He⁺ in a quarter ball with a harmonic potential: local-energy bounds

In atomic units, H = −½∇² − 2/r + ½r² acts in the 3D continuum region r < 1, 0 < φ < π/2, with ψ = 0 at r = 1 and ψ = 0 on the flat part of the boundary. Bound E, the lowest level with the angular factor sin²θ sin 2φ, from both sides. Levels are counted within that sector.

Bounds, including intermediate ones, are rounded outwards (lower ones down, upper ones up). Gaps and shortfalls come from the printed numbers.

The term ½r² is at least 0. Removing the wall at r = 1 lowers every level, to the Coulomb level n = 2 + 1 = 3, so E ≥ −2²/(2·3²) ≥ −0.2223. A share 0.12 of the kinetic energy holds −2/r above its level n = 3, −(2/9)/0.12. The other 0.88 sees the empty cavity, whose lowest level exceeds 16.6, so E ≥ 0.88·16.6 − (2/9)/0.12 ≥ 12.75. The tangent 2/r ≤ (19/32)/r² + 32/19 turns the empty cavity's Bessel order 5/2 into 9/4. That function's first positive zero exceeds 5.451, so E ≥ 5.451²/2 − 32/19 ≥ 13.17.

The angular factor is an eigenfunction of the angular Laplacian with eigenvalue −6. Put r = x and write the radial function as r² f(x). On 0 < x < 1,
  Hf = [−x f″ − 6f′ − (4 − x³)f]/(2x).
The boundary condition is f(1) = 0. If f > 0 inside, E lies between the extremes of the local energy e = Hf/f (Barta). For e to stay finite, f needs f′(0) = −(2/3)f(0) (the cusp) and f″(1) = −6f′(1).

For f = a₀ + a₁x + a₂x² + a₃x³ that means 2a₀ + 3a₁ = 0, a₀ + a₁ + a₂ + a₃ = 0 and 3a₁ + 7a₂ + 12a₃ = 0, so f = 15 − 10x − 18x² + 13x³ = (1 − x)(15 + 5x − 13x²). Then e = (292 + 52x + 15x² + 5x³ − 13x⁴)/(30 + 10x − 26x²), which is least near x = 0.08 and greatest at x = 1, so 9.6 ≤ E ≤ 351/14.

Degree 4 allows:
  f = (1 − x)(3 + x − 5x² + 2x³) = 3 − 2x − 6x² + 7x³ − 2x⁴,
  f′ = −2 − 12x + 21x² − 8x³,
  f″ = −12 + 42x − 24x²,
  2x·Hf = 92x − 144x² + 47x³ + 6x⁴ − 6x⁵ + 7x⁶ − 2x⁷,
  e = (92 − 52x − 5x² + x³ − 5x⁴ + 2x⁵)/(6 + 2x − 10x² + 4x³).
Expand both polynomials in x^j(1 − x)^(5 − j):
j | numerator | denominator | ratio
0 | 92 | 6 | 15.33
1 | 408 | 32 | 12.75
2 | 707 | 58 | 12.19
3 | 594 | 46 | 12.91
4 | 234 | 16 | 14.63
5 | 33 | 2 | 16.50
The denominators are positive, so f has no other zero and e is a weighted mean of the ratios. Rows 2 and 5, rounded outwards, prove 12.18 ≤ E ≤ 16.50.

Degree 6 does better:
  f = (1 − x)(36 + 12x − 50x² − 18x³ + 46x⁴ − 15x⁵) = 36 − 24x − 62x² + 32x³ + 64x⁴ − 61x⁵ + 15x⁶,
  f′ = −24 − 124x + 96x² + 256x³ − 305x⁴ + 90x⁵,
  f″ = −124 + 192x + 768x² − 1220x³ + 450x⁴,
  2x·Hf = 964x − 520x² − 2396x³ + 2770x⁴ − 808x⁵ − 28x⁶ + 64x⁷ − 61x⁸ + 15x⁹,
  e = (964 + 444x − 1952x² + 818x³ + 10x⁴ − 18x⁵ + 46x⁶ − 15x⁷)/(72 + 24x − 100x² − 36x³ + 92x⁴ − 30x⁵).
Expand both polynomials in x^j(1 − x)^(7 − j):
j | numerator | denominator | ratio
0 | 964 | 72 | 13.389
1 | 7192 | 528 | 13.621
2 | 20956 | 1556 | 13.468
3 | 31458 | 2344 | 13.421
4 | 26382 | 1948 | 13.543
5 | 12304 | 902 | 13.641
6 | 2964 | 220 | 13.473
7 | 297 | 22 | 13.500
Rows 0 and 5, rounded outwards, prove 13.388 ≤ E ≤ 13.641. Subdivision sharpens that to 13.388 ≤ E ≤ 13.543, with e least at x = 0.

The next level in the sector is Δ ≈ 23.9 higher. Polynomials fitted to flatten e about a numerical solution's energy, checked exactly, give:
degree | lower | upper | gap/Δ | seconds
5 | 12.9 | 14.1 | 0.050 | 0.008
7 | 13.502 | 13.542 | 0.0017 | 0.01
9 | 13.52268 | 13.52343 | 3.1e-5 | 0.01
11 | 13.5230592 | 13.5230691 | 4.1e-7 | 0.02

At E ≈ 13.52 the eigenfunction's series begins 1 − 0.667x − 1.74x² + 1.04x³ + 1.22x⁴ − 0.674x⁵, and f/36 begins 1 − 0.667x − 1.72x² + 0.889x³ + 1.78x⁴ − 1.69x⁵. The printed f of degree 6 has ⟨r⟩ ≈ 0.6368, against 0.6366 for the eigenfunction (both uncertified). Its bounds are 0.0065 Δ apart, while its mean energy is only 3.4e-7 Δ above E (from unrounded values). The comparison bounds fall short of the best upper bound by 0.58 Δ (free atom), 0.032 Δ (shared kinetic energy) and 0.015 Δ (inverse-square tangent).

The sector's lowest level of H + gr² is concave in g, with slope ⟨r²⟩. Local-energy bounds put it above 13.9472 at g = 1, above 13.0963 at g = −1 and below 13.5231 at g = 0. The two chords give 0.4241 ≤ ⟨r²⟩ ≤ 0.4268.